A Delsarte–Yudin test of 9 mutually unbiased bases in dimension 8 as a ground state of 1/r⁴ on ℂP⁷

N = 72 pure states of a system with 8 levels act as classical particles. Unit vectors x and y have the distance r = √(1 − |⟨x,y⟩|²). The energy E sums 1/r⁴ over all 2556 pairs, and E₀ is its minimum. The candidate is all 9 mutually unbiased bases that are known to exist here.

Bounds are rounded outwards (lower ones down, upper ones up).

A vector is orthogonal to the 7 others of its basis, and has squared overlap 1/8 with the 64 in other bases.

With t = |⟨x,y⟩|², a pair has f(t) = 1/(1 − t)². The zonal polynomials of ℂP⁷ are P₁ = (8t − 1)/7, P₂ = (45t² − 18t + 1)/28, P₃ = (220t³ − 165t² + 30t − 1)/84, … Decimals are calculated from unrounded values, and then rounded.
t | partners n | f | P₁ | P₂ | P₃
0 | 7 | 1 | −1/7 | 1/28 | −1/84
1/8 | 64 | 64/49 | 0 | −5/256 | 11/1536
So E/N = ½ Σ n f = 4439/98. The candidate's structure factors S_k = 1 + Σ n P_k are S₁ = 0, S₂ = 0, S₃ = 11/8, so it's a 2-design. Any configuration's S_k are sums of squares, and for h = Σ c_k P_k,
2E/N = 72c₀ − h(1) + Σ n (f − h) + Σ_(k≥1) c_k S_k.
A bound needs h ≤ f and c₁, c₂, … ≥ 0.

Equality needs h to touch f at each of the candidate's values of t, tangentially except at 0. That takes degree 2, which the design's strength covers. The divided differences of f at 0, 1/8, 1/8 are
order 0: 1, 64/49, 64/49
order 1: 120/49, 1024/343
order 2: 1472/343
Newton's products expand as
t = 1/8 + (7/8) P₁
t(t − 1/8) = 7/576 + (77/320) P₁ + (28/45) P₂
So h = 599/441 + (778/245) P₁ + (5888/2205) P₂. The slack f − h = (64/343)t(t − 1/8)²(30 − 23t)/(1 − t)² is nonnegative on [0, 1).

Hence E₀/N ≥ (72c₀ − h(1))/2 = (72 × 599/441 − 353/49)/2. Both slack sums vanish exactly on the candidate, so it is a ground state, and 45.29591 ≤ E₀/N ≤ 45.29592. Newton's products have no negative coefficient on P₁, P₂, …, so the proof works for every f with nonnegative derivatives: the candidate is universally optimal in Cohn and Kumar's sense.

Lower degrees give 45.08 (degree 1, contacts at 0.113).